Raising a lower bound a few operators at a time: one empty orbital and four lone pairs of sulfuric acid with its S–O4 bond stretched to 3.05 Å

Sulfuric acid (H₂O₄S, SMILES OS(=O)(=O)O, with its heavy atoms numbered from the left), with its S–O4 bond stretched from 1.42 to 3.05 Å. We keep 8 electrons in 5 localized RHF/6-31G orbitals, and freeze the other 42. Filled in the mean field: 1 = s(O4), 2 = sp(S), 3 = p(O4), 4 = p′(O4). Empty: 5 = p′′(O4).

Let a_p and b_p remove an up and a down electron from orbital p, and E_pq = a_p†a_q + b_p†b_q. Then H = Σ h_pq E_pq + ½ Σ (pq|rs) (E_pq E_rs − δ_qr E_ps) is defined by these rounded integrals, with h_pq = h_qp and (pq|rs) = (qp|rs) = (rs|pq). Any others are set to zero. That can drop small repulsion integrals, apart from their mean field, which we add to h. With that and the rounding, this H is only a model of the active space. Energies are in millihartree.
h11 = −5251, h22 = −2636, h33 = −4593, h44 = −4594, h55 = −4597, h12 = −31, h13 = −7, h15 = −60, h23 = 1, h25 = −176
(11|11) = 796, (11|22) = 214, (11|33) = 769, (11|44) = 769, (11|55) = 766, (22|22) = 632, (22|33) = 211, (22|44) = 210, (22|55) = 225, (33|33) = 800, (33|44) = 721, (33|55) = 718, (44|44) = 801, (44|55) = 718, (55|55) = 795
(13|13) = 157, (14|14) = 157, (15|15) = 156, (25|25) = 8, (34|34) = 40, (35|35) = 40, (45|45) = 40
(11|12) = 3, (11|23) = −2, (11|25) = 41, (22|12) = −4, (22|13) = 4, (22|15) = 30, (22|25) = −39, (33|12) = 2, (33|13) = −2, (33|23) = −2, (33|25) = 38, (44|12) = 2, (44|25) = 38, (55|12) = 3, (55|25) = 42
(12|15) = 11, (23|35) = 3, (24|45) = 3

E₀ is the lowest energy of this finite-basis H for 8 electrons with total spin 0. ⟨H⟩ is linear in the moments γ_pq = ⟨E_pq⟩ and Γ(pq|rs) = ⟨E_pq E_rs⟩ − δ_qr γ_ps, the spin-free one- and two-electron reduced density matrices (RDMs). As H is real, we can take the state to be real, with γ_pq = γ_qp and Γ(pq|rs) = Γ(rs|pq) = Γ(qp|sr). Minimizing ⟨H⟩ over all values of the moments that meet a chosen set of necessary conditions is a semidefinite program, and gives a lower bound (the variational 2-RDM method, or bootstrap).

Our operators are the excitations E_pq, the triplet excitations M_pq = √6 b_p†a_q, the singlet pairs S_pq = b_q a_p + b_p a_q, the triplet pairs T_pq = √6 a_q a_p, the hole pairs S† and T†, and c_p = √2 a_p and c†. The square roots only clear fractions. Averaging a state over all directions of its spin leaves γ and Γ unchanged, so we always do so, for trial states too. Then γ and Γ determine the averages of our operators' products. Normal ordering gives
⟨E_pq†E_rs⟩ = δ_pr γ_qs + Γ(qp|rs)
⟨M_pq†M_rs⟩ = 3δ_pr γ_qs − Γ(qp|rs) − 2Γ(qs|rp)
⟨S_pq†S_rs⟩ = Γ(pr|qs) + Γ(ps|qr)
⟨T_pq†T_rs⟩ = Γ(pr|qs) − Γ(ps|qr)
For holes, add 2δ_pq w_rs + 2δ_rs w_pq − δ_ps w_rq − δ_rq w_ps to each Γ(pq|rs), where w = δ − γ.

The N-representability conditions that we impose are:
- Sum rules, two for the number of electrons and one for the total spin: R = Σ γ_pp − 8, R_pq = Σ_r Γ(pq|rr) − 7γ_pq and V_pq = Σ_r Γ(pr|rq) + 2γ_pq are zero.
- Box bounds: 0 ≤ γ_pp ≤ 2, 0 ≤ Γ(pp|qq) ≤ 4, and any other γ is within ±1 and Γ within ±2.
- ⟨A†A⟩ ≥ 0 for each single operator A above.
- The square O†O has ⟨O†O⟩ ≥ 0 for every real combination O of the operators in a chosen basis, so that their moment matrix ⟨A†B⟩ is positive semidefinite. It has a block for each type of operator, and the constant 1 counts as type E. Complete blocks give the P (S, T), Q (S†, T†) and G (E, M) conditions. With only two holes, Q alone would already be exact.

This H is small enough to diagonalize, so we do that first. To make a trial state, we take the main kets of the exact lowest state, and optimize and round their amplitudes. This trial state, which we don't normalize, gives an upper bound. In its kets, pq creates the singlet pair a_p†b_q† + a_q†b_p†, and pp creates a_p†b_p†.
ψ = 100|11 22 33 44⟩ − 67|11 22 44 55⟩ − 25|11 22 33 55⟩ − |22 33 44 55⟩
Its energy is U ≈ −20288.990, and its correlation energy, counted from its first ket, is 38. The orbitals hold 2.00, 2.00, 1.41, 1.92 and 0.68 electrons, each rounded separately. By the gap we mean U minus the lower bound, and by a gain or loss a rise or fall of the lower bound. We also solve with complete blocks beforehand, and use that bound and E₀ to judge our progress and decide when to stop.

We start from an empty basis, and add 20 operators by a quick search that, after each solve, takes the candidate with the highest estimated gain per operator. That gives this basis:
Block E: E13, E22, E31, E33
Block M: M12, M14, M15, M21, M22, M25, M41, M51, M52
Block S: S11, S25, S33, S44, S55
Block S†: S12†, S15†
The bound is then −20418.4.

At each step we look for single operators or small groups that would rule out the current minimizer, and shortlist them, mainly by cheap estimates that use ψ. We try each candidate by solving again, and keep the one that raises the bound most per operator. Those that we show or work through are picked afterwards: the winner, and a sample that favours large gains and violations. Choices are made before rounding, and ties or very near ties are broken arbitrarily. Gains, losses and computed bounds follow from the rounded gaps, so a very small gain or loss shows as zero. Moments, matrix entries, weights and other diagnostics are each rounded from unrounded values, so they can disagree in the last digits, or show as zero when small. Numbers are computed in floating point unless they are called proved. Proved bounds are rounded outwards, and the windows between them come from the printed numbers, as do percentages. By the minimizer we mean the optimal moments, taken near their analytic centre if they aren't unique.

The dual solution is a certificate: it writes ⟨H⟩ as the bound plus nonnegative terms, such as weighted squares. A term's slack is its value in ψ, so the slacks add up to the gap and show where the bound, or ψ, falls short. In a tight certificate, an operator's square can therefore have a large weight only if the operator nearly annihilates ψ. A certificate's split into squares isn't unique, so squares that we quote in different places can come from different splits. In tables, O combines the new operators, and perhaps some already in the basis, so that its square has a negative average at the minimizer.

Step 1. The gap is 129.4. We try 47 candidates, and show 6.
Slack in each block or other part of the certificate, leaving out any that rounds to zero: box bounds 33, E 15, M 33, S 48.
Terms with most slack, taking at most one from each block: the square of S33 + S44 + 0.98 S55 + 0.36 S11 + … with weight 10 has 46; the square of M15 − 0.34 M51 + 0.25 M22 + 0.06 M12 + … with weight 69 has 30.
The off-diagonal moments that lower the minimizer's energy most, relative to ψ, are Γ(15|51) = −1.45 (−0.68 in ψ; coefficient 156 in ⟨H⟩, counting every term with this moment), Γ(13|13) = −0.35 (0.01 in ψ; coefficient 157 in ⟨H⟩) and Γ(25|33) = −0.56 (0.00 in ψ; coefficient 76 in ⟨H⟩).
add | O | ⟨O†O⟩ | in ψ | gain
1 | E13 + 0.4 E22 − 1 | −1.5 | 0.04 | 10.8
E11 | E13 − 0.8 E11 + 0.5 E22 | −4.1 | 0.36 | 6.5
M11 | M11 − M21 | −12 | 0 | 4.0
M23 | M22 − M23 | −10 | 0 | 2.7
S23 | S23 − 0.9 S33 | −4.7 | 3.7 | 4.8
S11† | S11† + S12† | −8.0 | <0.01 | 4.0
We keep the constant.

If a square averages to −v at the minimizer, forcing it up to zero should raise the bound by about kv²/2, where k is its stiffness. A new operator often gains more than that, since it allows other squares too. One extra solve gives the stiffness of every square: 1/k = gᵀ(∇²Φ)⁻¹g, where g is the gradient of that average with respect to the independent moments, and Φ = −μ Σ log det is the interior-point solver's barrier, summed over the blocks and scalar inequalities, at the central path's point with μ = gap/200. These estimates can be a poor guide, so we leave them out at steps where box bounds account for much of the gap.

Step 2. The gap is 118.6. We try 45 candidates, and show 10.
(a) The minimizer has Γ(23|33) = 2 (0.00 in ψ; coefficient −4 in ⟨H⟩), Γ(22|23) = −2 (0.00 in ψ; coefficient 0 in ⟨H⟩), γ22 = 2.00, γ23 = −0.29, γ33 = 1.00, Γ(22|22) = 2.00, Γ(22|33) = 1.99, Γ(23|32) = −1.00 and Γ(33|33) = 0.94. For O = E23 − 0.7 E33 + 0.6 E22,
⟨O†O⟩ = [γ33 + Γ(23|32)] + 0.49[γ33 + Γ(33|33)] + 0.36[γ22 + Γ(22|22)] − 1.4Γ(23|33) + 1.2[γ23 + Γ(22|23)] − 0.84Γ(22|33) = 0.00 + 0.95 + 1.44 − 2.80 − 2.75 − 1.67 = −4.83, against 0.46 in ψ.
Adding E23 would give the enlarged matrix the lowest eigenvalue −2.6, whose eigenvector's square has stiffness 1.7, which suggests a gain of 5.7. It gains 8.4.
(b) The minimizer has Γ(11|12) = −2 (0.00 in ψ; coefficient 6 in ⟨H⟩), γ11 = 1.94, γ12 = 0.00, Γ(11|11) = 1.88, Γ(11|22) = 3.88 and Γ(12|21) = −1.94. For O = S11† + S12†,
⟨O†O⟩ = [4 − 4γ11 + 2Γ(11|11)] + [2 − γ11 − γ22 + Γ(11|22) + Γ(12|21)] + 2[2Γ(11|12) − 2γ12] = 0.00 + 0.00 − 8.00 = −8.00, against less than 0.01 in ψ.
Adding S11† would give eigenvalue −4.0 and stiffness 1.2, so we expect 10. It gains 4.0.
Gains from other candidates: E11, E23 and E32 → 16.2; E32 → 4.3; M11 → 4.0; M33 → 0.0; M55 → 6.1; S12 → 1.5; S15 → 0.0; S23 → 4.8.
We keep E23, which moves an electron from p(O4) to sp(S). Since E23 puts an electron into the nearly full sp(S), it nearly annihilates ψ, and its square averages to about 0 there. The new certificate has E23 in the square of E23 − 0.04 E33 + …, with weight 51, and its cross terms with E23 supply all of the coefficient −4 of Γ(23|33) in ⟨H⟩.

Step 3. The gap is 110.2. We try 45 candidates.
As a check, we then solve for each operator not yet in block E, with these gains: E11 → 7.7; E12 → 1.8; E14 → 0.0; E15 → 0.0; E21 → 2.1; E24 → 0.0; E25 → 0.0; E32 → 0.0; E34 → 0.0; E35 → 0.4; E41 → 0.0; E42 → 0.0; E43 → 0.0; E44 → 0.0; E45 → 0.0; E51 → 0.0; E52 → 0.0; E53 → 0.0; E54 → 0.0; E55 → 0.0.
And for each not yet in block M: M11 → 4.1; M13 → 3.8; M23 → 0.0; M24 → 1.4; M31 → 3.8; M32 → 0.0; M33 → 2.1; M34 → 0.0; M35 → 0.0; M42 → 0.5; M43 → 0.0; M44 → 0.7; M45 → 0.0; M53 → 0.0; M54 → 0.0; M55 → 6.1.
The best of these is also the best of our candidates. We keep E11, which counts the electrons in s(O4).

Step 4. The gap is 102.5. We try 46 candidates, and show 9.
(a) The minimizer has γ55 = 1.49 (0.68 in ψ) and Γ(15|52) = 2 (0.00 in ψ; coefficient 0 in ⟨H⟩). For A = T15† and B = T25†,
⟨A†A⟩ = 6 − 3γ11 − 3γ55 + Γ(11|55) − Γ(15|51) = 0
⟨A†B⟩ = −3γ12 + Γ(12|55) − Γ(15|52) = −3.03, ⟨B†B⟩ = 6 − 3γ22 − 3γ55 + Γ(22|55) − Γ(25|52) = 0
So O = A + B has ⟨O†O⟩ = −6.1, against 0 in ψ.
Adding T15† and T25† would give eigenvalue −3.0 and stiffness 0.85, so we expect 3.8. They gain 2.0.
(b) The minimizer has Γ(25|55) = 1.05 (0.00 in ψ; coefficient 84 in ⟨H⟩), Γ(22|55) = 2.98 (1.35 in ψ), Γ(55|55) = 1.49 (0.68 in ψ), γ55 = 1.49 and Γ(25|52) = −1.49. For O = M25 + M55,
⟨O†O⟩ = [3γ55 − 2Γ(22|55) − Γ(25|52)] + [3γ55 − 3Γ(55|55)] − 6Γ(25|55) = 0.00 + 0.00 − 6.30 = −6.30, against 0 in ψ.
Adding M55 would give eigenvalue −6.0 and stiffness 0.54, so we expect 10. It gains 6.0.
(c) The minimizer has Γ(11|12) = −2 (0.00 in ψ; coefficient 6 in ⟨H⟩), γ11 = 1.94, γ12 = 0.01, γ22 = 2.00, Γ(11|11) = 1.88, Γ(11|22) = 3.88 and Γ(12|21) = −1.94. For O = S11† + S12†,
⟨O†O⟩ = [4 − 4γ11 + 2Γ(11|11)] + [2 − γ11 − γ22 + Γ(11|22) + Γ(12|21)] + 2[2Γ(11|12) − 2γ12] = 0.00 + 0.00 − 8.04 = −8.04, against less than 0.01 in ψ.
Adding S11† would give eigenvalue −4.0 and stiffness 1.4, so we expect 11. It gains 4.1.
Gains from other candidates: E12 → 3.9; E21 → 4.1; M11 → 4.0; M42 → 0.4; S12 → 1.6; S25† → 2.1.
We keep M55, which flips the spin in p′′(O4).

Step 5. The gap is 96.5. We try 44 candidates, and show 6.
Slack by part: box bounds 4, E 17, M 30, S 46.
Gains from some candidates: E12, E21 and E44 → 4.3; E21 → 4.0; M11 → 4.0; M44 → 2.7; S12 → 1.5; S11† → 4.0.
A larger group can help where its members can't. So when progress is slow, we may also add many of a block's operators at once, and repeatedly drop those that the certificate needs least. Of the groups along the way that are small enough for one step (never over 14) and keep over 15% of the gain that the pruning starts with, we take the one that gains most per operator. Blocks that are hardly violated or lack fewer than four operators are left out. A dash means that the operators added gain too little to be worth pruning, or that pruning left no such group.
block | lowest eigenvalue if complete | missing operators | gain from all | group left by pruning | its gain | per operator
E | −3.4 | 19 | 4.8 | – | – | –
M | −11 | 15 | 10.7 | M13, M23, M24, M31, M33, M34, M35, M43, M45, M53, M54 | 10.5 | 1.0
S | −1.4 | 10 | 1.5 | – | – | –
S† | −4.1 | 13 | 96.4 | S11†, S33†, S44†, S55† | 90.7 | 22.7
T† | −1.0 | 10 | 0.2 | – | – | –
c† | −0.0038 | 5 | 0.2 | – | – | –
We keep S11†, S33†, S44† and S55†.

Step 6. The gap is 5.84. We try 36 candidates, and show 6.
Terms with most slack: the square of S25 + 0.5 S33 + 0.5 S44 + 0.49 S55 with weight 3.0 has 5.1.
(a) The minimizer has Γ(24|54) = −1.01 (0.00 in ψ; coefficient 6 in ⟨H⟩), γ22 = 2.00, γ44 = 2.00, Γ(22|44) = 4.00, Γ(24|42) = −2.00, Γ(44|55) = 2.04 and Γ(45|54) = −1.02. For O = M42 − 0.6 M54,
⟨O†O⟩ = [3γ22 − 2Γ(22|44) − Γ(24|42)] + 0.36[3γ44 − 2Γ(44|55) − Γ(45|54)] + 3.6Γ(24|54) = 0.00 + 1.06 − 3.64 = −2.58, against 1.7 in ψ.
Adding M42 and M54 would give eigenvalue −1.9 and stiffness 0.50, so we expect 0.90. They gain 0.79, though neither helps alone.
(b) The minimizer has γ55 = 1.02, Γ(22|55) = 2.04, Γ(25|52) = −1.02 and Γ(44|44) = 2.00. For O = S25† + S44†,
⟨O†O⟩ = [2 − γ22 − γ55 + Γ(22|55) + Γ(25|52)] + [4 − 4γ44 + 2Γ(44|44)] + 4Γ(24|54) = 0.00 + 0.00 − 4.04 = −4.04, against 0.17 in ψ.
Adding S25† would give eigenvalue −2.0 and stiffness 1.4, so we expect 2.8. It gains 5.40.
Gains from other candidates: E24 and E45 → 1.99; E42 and E54 → 0.73; M23 → 0.00; M24 and M45 → 1.99.
We keep S25†, which puts a singlet pair into sp(S) and p′′(O4). Since S25† puts an electron into the nearly full sp(S), it nearly annihilates ψ, and its square averages to about 0 there. The new certificate has S25† in the square of S25† + 0.15 S12† + 0.06 S11† + 0.009 S44† + …, with weight 175, and its cross terms with S25† supply all of the coefficient 6 of Γ(24|54) in ⟨H⟩.

Step 7. The gap is 0.435. We try 26 candidates, and show 8.
Slack by part: E 0.271, M 0.129, S† 0.035.
Terms with most slack: the square of E23 + 0.39 E13 + … with weight 139 has 0.27; the square of M25 + 0.53 M22 − 0.19 M21 + 0.12 M15 + … with weight 57 has 0.13.
(a) The minimizer has γ33 = 1.45 (1.41 in ψ) and Γ(25|25) = −0.027 (0.000 in ψ; coefficient 8 in ⟨H⟩). For A = S22†, B = S33† and C = S55†,
⟨A†A⟩ = 4 − 4γ22 + 2Γ(22|22) = 0
⟨A†B⟩ = 2Γ(23|23) = 0, ⟨B†B⟩ = 4 − 4γ33 + 2Γ(33|33) = 1.10
⟨A†C⟩ = 2Γ(25|25) = −0.053, ⟨B†C⟩ = 2Γ(35|35) = −1.723, ⟨C†C⟩ = 4 − 4γ55 + 2Γ(55|55) = 2.69
So O = A + 0.8B + 0.5C has ⟨O†O⟩ = −0.055, against 0.0034 in ψ.
Adding S22† would give eigenvalue −0.030 and stiffness 0.00041, so we expect less than 0.001. It gains 0.142.
(b) The minimizer has Γ(23|33) = 0.07 (0.00 in ψ; coefficient −4 in ⟨H⟩) and Γ(22|33) = 2.89 (2.81 in ψ). For A = M23 and B = M33,
⟨A†A⟩ = 3γ33 − 2Γ(22|33) − Γ(23|32) = 0.00
⟨A†B⟩ = −3Γ(23|33) = −0.20, ⟨B†B⟩ = 3γ33 − 3Γ(33|33) = 0.01
So O = A + B has ⟨O†O⟩ = −0.39, against 0 in ψ.
Adding M23 and M33 would give eigenvalue −0.21 and stiffness 0.0027, so we expect less than 0.001. They gain 0.270, and separately they gain 0.000 and 0.000.
Gains from other candidates: E12 → 0.000; E55 → 0.000; M13 → 0.000; M23 → 0.000; M32 → 0.100; S35† → 0.000.
We keep S22†, which puts a singlet pair into sp(S). The new certificate has S22† in the square of S22† − 0.11 S25† + 0.005 S55† + …, with weight 395, and its cross terms with S22† supply all of the coefficient 8 of Γ(25|25) in ⟨H⟩.

With 10 operators added, the bound is −20289.283 and the gap is 0.293. We stop here, because little is left to gain in this way.

To judge what completing one block would gain, we can add up kv²/2 over the negative eigenvectors that it would have at the last minimizer:
block | lowest eigenvalue | Σ kv²/2 | gain
E | −0.033 | <0.001 | 0.187
M | −0.16 | <0.001 | 0.209
S | 0.094 | 0 | 0.000
S† | −0.038 | <0.001 | 0.208
T | 0.28 | 0 | 0.000
T† | −0.015 | <0.001 | 0.016
Completing every block, which gives all of P, Q and G, would leave a gap of 0.084. Adding the T1 and T2 conditions as well, ⟨O†O + OO†⟩ ≥ 0 for every cubic O, would leave 0.084.

To see which of the first 6 choices still matter, we take each out of the final basis in turn:
operators | gain when added | loss if removed now
1 | 10.8 | 1.607
E23 | 8.4 | 16.37
E11 | 7.7 | 7.86
M55 | 6.0 | 0.034
S11†, S33†, S44†, S55† | 90.7 | 96.0
S25† | 5.40 | 5.46

A cheaper search takes the candidate with the highest score per operator at each step, without trying the others. Let −v be the lowest eigenvalue that the candidate's block would have at the minimizer, and s the average in ψ of that eigenvector's square. To offset the factors √6, we divide the violations in blocks M, T and T† by 3 before comparing them. From the same start, each score picks up to 10 operators, and stops sooner if it finds no candidate that fits. These are its picks, and the gap after each:
By the violation v: S11† → 125.4; S13† → 122.3; S23 → 117.2; E55 → 113.0; E12 → 109.4; E44 → 105.2; M55 → 101.0; E32 → 99.4; E23 → 92.9; S23† → 92.5.
By the relative violation v/(v + s): S13† → 128.8; S22† → 128.8; S23† → 128.4; S25† → 126.4; S35† → 125.5; S11† → 120.3; M23 → 111.9; M33 → 104.0; M11 → 101.9; M13 → 101.9.
By their product v²/(v + s): S11† → 125.4; S13† → 122.3; E23 → 114.5; E12 → 111.1; E55 → 103.2; E44 → 97.0; M55 → 92.9; S33†, S44† and S55† → 5.82.
The search above, which also added many operators at once and pruned them, left 0.293 after 10 operators.

For a proof in whole numbers, we take the conditions that we chose, and leave out operators or split blocks wherever that loses little. We then search for whole numbers near their sum-of-squares certificate for 400⟨H⟩, by lattice reduction and simulated annealing, having found nothing good enough for 20⟨H⟩, 40⟨H⟩ or 100⟨H⟩. Each Gram matrix Z below is given by its lower triangle. It is positive semidefinite, since in Gaussian elimination every pivot is positive, and so Σ Z_AB ⟨A†B⟩ ≥ 0.

E23: 95387
E13: 0 48203
E11: −800 −255 12316
1: 400 −2417 −9373 8867
E22: 0 1790 −7670 4957 5230
E31: 6 −918 255 −145 −190 23
E33: −800 −817 59 −3 −59 17 22
Pivots: 95387, 48203, 12308, 1592, 0.60, 0.22, 0.13

M15: 25523
M22: 12093 7187
M12: 2000 2654 2931
M25: 13 −428 −816 957
M55: 28 264 415 −288 150
M51: −270 −121 −16 0 0 3
M52: −202 −112 −28 0 0 2 2
Pivots: 25523, 1457, 776, 705, 49, 0.10, 0.10

S22†: 152474
S15†: −1224 136646
S12†: 2781 5200 125720
S11†: 0 0 200 63324
S25†: −16810 845 23916 2176 54014
S44†: 0 0 0 15700 600 4804
S33†: 0 0 −3 16159 600 4000 4315
S55†: 800 42 −303 15195 −232 4000 4000 3800
Pivots: 152474, 136636, 125470, 63324, 47419, 911, 191, 0.05

Single squares, with |O|² = O†O: 379|S45†|² + 1230|S34†|² + 47811|S24†|² + 99786|S14†|² + 75236|S13†|² + 24055|T45†|² + 2215|T25†|² + 23897|T23†|² + 12964|T15†|²
Sum rules: −715876 R + 76445 R11 + 1600 R12 − 95180 R22 + 30400 R25 + 155801 R33 + 131369 R44 + 131397 R55 − 56209 V11 − 67037 V22 + 2400 V25 − 4453 V33 + 19223 V44 + 20453 V55
Subtract the averages of all these from 400⟨H⟩. For example, these coefficients of 400⟨H⟩ split as follows:
Γ(13|31): 62800 = 48226 (E) + 75236 (single squares) − 60662 (sum rules)
Γ(14|41): 62800 = 99786 (single squares) − 36986 (sum rules)
Γ(15|51): 62400 = −25526 (M) − 12964 (single squares) + 136646 (S†) − 35756 (sum rules)
Γ(34|43): 16000 = 1230 (single squares) + 14770 (sum rules)
Γ(35|35): 16000 = 16000 (S†)
Γ(45|54): 16000 = −23676 (single squares) + 39676 (sum rules)
The remainder is −8111173 − 1017γ11 + 2γ12 − 437γ22 − 183Γ(11|22) + 457Γ(12|21) + 3Γ(24|42) + 2Γ(33|55), which by the box bounds is at least −8115735.
So E₀ ≥ −8115735/400. The computed bound was −20289.283, so this shorter proof gives up 0.055.

With the trial state, we have proved −20289.338 ≤ E₀ ≤ −20288.990, a window of 0.348, or 0.92% of ψ's correlation energy. Our earlier diagonalization gave E₀ ≈ −20289.074, so the lower bound is off by 0.264 and the upper by 0.084.